Weighted clusters for the spin-1/2 Heisenberg model on a 1/2-depleted face-centred cubic lattice, J = (−1, 1, 0.5, 0.5)

Spins 1/2 sit on an infinite face-centred cubic lattice with 1/2 of its sites removed. Its 3D cell has four sites (A1, A2, B1, B2), and B1(−1,0,0) is B1 shifted by (−1,0,0) cells. Each cell's 13 bonds form four symmetry classes:
class 1, J₁ = −1: A1–B1, A1–B1(−1,0,0), A1–B2(0,−1,−1), A1–B2(1,−1,−1), A2–B1, A2–B1(−1,0,0), A2–B2, A2–B2(1,0,0) (making sheets)
class 2, J₂ = 1: B1–B1(1,0,0), B2–B2(1,0,0) (making chains)
class 3, J₃ = 0.5: A1–A1(1,0,0), A2–A2(1,0,0) (making chains)
class 4, J₄ = 0.5: A1–A2(0,−1,0) (making dimers)
H = Σ J Sᵢ·Sⱼ counts each bond once, with ħ = 1. Bound the ground-state energy per site, e.

Bounds are rounded outwards (lower ones down, upper ones up). Unless stated otherwise, gaps and percentages come from the printed numbers.

Let c₁, c₂, c₃, c₄ be the means of ⟨S·S⟩ over each class. Then e = −2c₁ + 0.5 c₂ + 0.25 c₃ + 0.125 c₄. Adding angular momenta shows −c₁ ≥ −1/4 on a bond, 2c₂ ≥ −1 on a two-arm star (B1, B1(1,0,0), B1(−1,0,0)) and 2c₃ + c₄ ≥ −5/4 on a three-arm star (A1, A1(1,0,0), A1(−1,0,0), A2(0,−1,0)). Multiplying by 2, 0.25 and 0.125 and summing gives e ≥ −0.9063.

Any state bounds e from above. These repeat a unit along the given cell vectors, perhaps with commuting or disjoint gates on top, so that interval arithmetic can evaluate them on the infinite lattice.
optimized unit | repeated by | e ≤
16 unentangled spins | (2,1,0) (2,0,1) (0,1,1) | −0.3848
16 spins with 52 commuting gates exp(−iθSᶻSᶻ), one a bond, in local axes | (2,1,0) (2,0,1) (0,1,1) | −0.4038
two 12-site clusters | (3,0,0) (0,1,1) (0,1,−1) | −0.4090
two 12-site clusters joined by four 4-site and two 3-site gates | (3,0,0) (0,1,1) (0,1,−1) | −0.4190

For Anderson's cluster bound, spread one cell's total couplings, −8 for c₁, 2 for c₂, 1 for c₃ and 0.5 for c₄, over the matching terms in a cluster, to make an operator W. Averaged over its symmetry copies, ⟨W⟩ = 4e in the ground state, so e ≥ λ/4 for its lowest eigenvalue λ. The weights can be tuned, and other terms added with weights that cancel over equivalent places, since neither changes that average. These are five of 38 clusters tried with tuned weights, each the best trade-off of bound and simplicity in its size range, except IV, picked as a weaker contrast:
I, a triangle with five of its ten neighbours: A1, B1, B1(−1,0,0), A2(0,−1,0), A1(1,0,0), A1(−1,0,0), B1(1,0,0), B1(−2,0,0)
II, a triangle with seven of its ten neighbours: A1, B1, B1(−1,0,0), A2(0,−1,0), A1(1,0,0), A1(−1,0,0), B2(0,−1,−1), B2(1,−1,−1), B1(1,0,0), B1(−2,0,0)
III, a class-1 bond with its nine neighbours and two further sites: A1, B1, A1(1,0,0), B1(−1,0,0), B2(1,−1,−1), A1(−1,0,0), B2(0,−1,−1), A2, B1(1,0,0), A2(1,0,0), A2(0,−1,0), A2(1,−1,0), B1(−2,0,0)
IV, B1 with its six neighbours and six further sites: B1, B1(1,0,0), B1(−1,0,0), A1, A2, A1(1,0,0), A2(1,0,0), B2(1,0,0), B2(1,−1,−1), A1(0,1,0), A2(0,−1,0), A1(1,1,0), A2(1,−1,0)
V, a class-2 bond with its eight neighbours and six further sites: B1, B1(1,0,0), A1(1,0,0), A2(1,0,0), B1(−1,0,0), B1(2,0,0), A1(1,1,0), A2(1,−1,0), A1, A2, A1(2,0,0), A2(2,0,0), B2(1,0,0), B2(2,0,0), B2(1,−1,−1), B2(2,−1,−1)

The table has certified lower bounds on e, with the number of free weights in brackets. The gap is from a row's best bound to the best trial state's energy, relative to that energy's magnitude, 0.4190.
cluster | sites | bonds by class | equal weights | tuned weights | added pair terms | added four-site terms | gap | seconds
I | 8 | 6+3+2+1 | −0.4851 | −0.4777 (3) | −0.4722 (4) | −0.4680 (10) | 12% | 0.2
II | 10 | 10+4+2+1 | −0.5222 | −0.4724 (6) | −0.4671 (10) | −0.4604 (83) | 9.9% | 2
III | 13 | 14+4+4+2 | −0.5369 | −0.4644 (20) | −0.4596 (54) | not run | 9.7% | 10
IV | 13 | 12+2+4+4 | −0.5598 | −0.4822 (3) | −0.4818 (5) | not run | 15% | 0.7
V | 16 | 20+5+4+2 | −0.5283 | −0.4615 (6) | −0.4567 (12) | not run | 9.0% | 23
On V, tuned weights close 61% of the gap from −0.5283 and added pair terms 4.4%. The 10 sites of II beat the 13 of IV by 0.0214.

Number the sites of V from 1 to 16. Each row's terms share its weight evenly.
for | terms | equal weight | mean in a ground state of that W | tuned weight
c₁ | 1–3, 1–4, 2–3, 2–4 | −1.6 | 0.019 | −3.73
c₁ | 1–9, 1–10, 2–11, 2–12 | −1.6 | 0.134 | −2.14
c₁ | 3–15, 3–16, 4–13, 4–14 | −1.6 | 0.025 | −0.49
c₁ | 5–9, 5–10, 6–11, 6–12 | −1.6 | 0.186 | −1.34
c₁ | 9–15, 10–13, 11–16, 12–14 | −1.6 | 0.196 | −0.3
c₂ | 1–2 | 0.4 | −0.602 | 0.97
c₂ | 1–5, 2–6 | 0.8 | −0.062 | 0.98
c₂ | 13–14, 15–16 | 0.8 | −0.595 | 0.05
c₃ | 3–9, 3–11, 4–10, 4–12 | 1 | −0.101 | 1
c₄ | 3–8, 4–7 | 0.5 | −0.698 | 0.5
Equal weights let c₁ be 0.019 on 1–3 but 0.196 on the equivalent 9–15. Tuning gives these two terms the weights −0.93 and −0.075, and both means become 0.097 in a mixture of the tuned W's lowest states. For total Sᶻ = 0, 1, 2, 3, 4, W's lowest levels are −1.8460, −1.8460, −1.8459, −1.8326, −1.8127, and no other sector goes below the least of them. With these rounded weights, interval Cholesky factorization proves W ≥ −1.8460, so e ≥ −0.4615.

That optimum still tells apart operators that the lattice makes equivalent. Added terms equalize the sets (a), (b) and (c) in turn, each the best of up to four tried, using four of the six further free weights.
set | added terms | mean just before its turn | weight
(a) | S·S on 1–11, 1–12, 2–9, 2–10 | −0.280 | −0.116
(a) | S·S on 3–5, 3–6, 4–5, 4–6 | −0.204 | 0.226
(a) | S·S on 9–16, 10–14, 11–15, 12–13 | −0.339 | −0.11
(b) | S·S on 1–14, 1–16, 2–13, 2–15 | −0.141 | 0.106
(b) | S·S on 5–13, 5–15, 6–14, 6–16 | −0.193 | −0.106
(c) | S·S on 3–4 | 0.166 | −0.066
(c) | S·S on 9–10, 11–12 | 0.221 | 0.066
The ten earlier weights are now −3.523, −2.169, −0.855, −1.169, −0.284, 0.952, 0.976, 0.072, 1, 0.5. With this rounding, W ≥ −1.8283, so e ≥ −0.4571, a gain of 0.0044. With unrounded weights, the three steps bring 69.2%, 17.4% and 13.4% of the gain. The table's −0.4567 comes from a separate certificate, with all twelve free weights tuned to seven decimals.

The best lower bound is the table's entry for V with added pair terms, whose certificate isn't printed. So −0.4567 ≤ e ≤ −0.4190, which is 0.0342 to 0.0719 below the unentangled state's −0.3848. Diagonalizing 16 sites with periods (2,1,0) (2,0,1) (0,1,1) gives an uncertified −0.4423.
uncertified mean | optimum of cluster V | best trial state | difference × coefficient in e
c₁ | 0.0872 | 0.1113 | −0.0482
c₂ | −0.3194 | −0.2187 | 0.0504
c₃ | −0.2504 | −0.1687 | 0.0204
c₄ | −0.4792 | −0.3589 | 0.0150
The last column adds up to 0.0376, which differs from cluster V's gap of 0.0377 owing to rounding.

Retuning cluster III, without added terms, at other values of J₄ gives these bounds, beside its uncertified means:
J₄ | e ≥ | c₁ | c₂ | c₃ | c₄
−0.1 | −0.4234 | 0.08 | −0.35 | −0.35 | 0.20
0.1 | −0.4242 | 0.08 | −0.34 | −0.35 | −0.29
0.3 | −0.4421 | 0.09 | −0.33 | −0.31 | −0.41
0.7 | −0.4901 | 0.08 | −0.34 | −0.24 | −0.54
0.9 | −0.5182 | 0.08 | −0.36 | −0.21 | −0.59
1.3 | −0.5804 | 0.06 | −0.41 | −0.15 | −0.65
Used as a trial state at another J₄, the original ground state has energy e + (0.25 c₄)(J₄ − 0.5), which can't be below that row's bound. Since e ≤ −0.4190, J₄ = −0.1 gives c₄ ≤ (−0.4234 + 0.4190)/(−0.15) ≤ 0.030.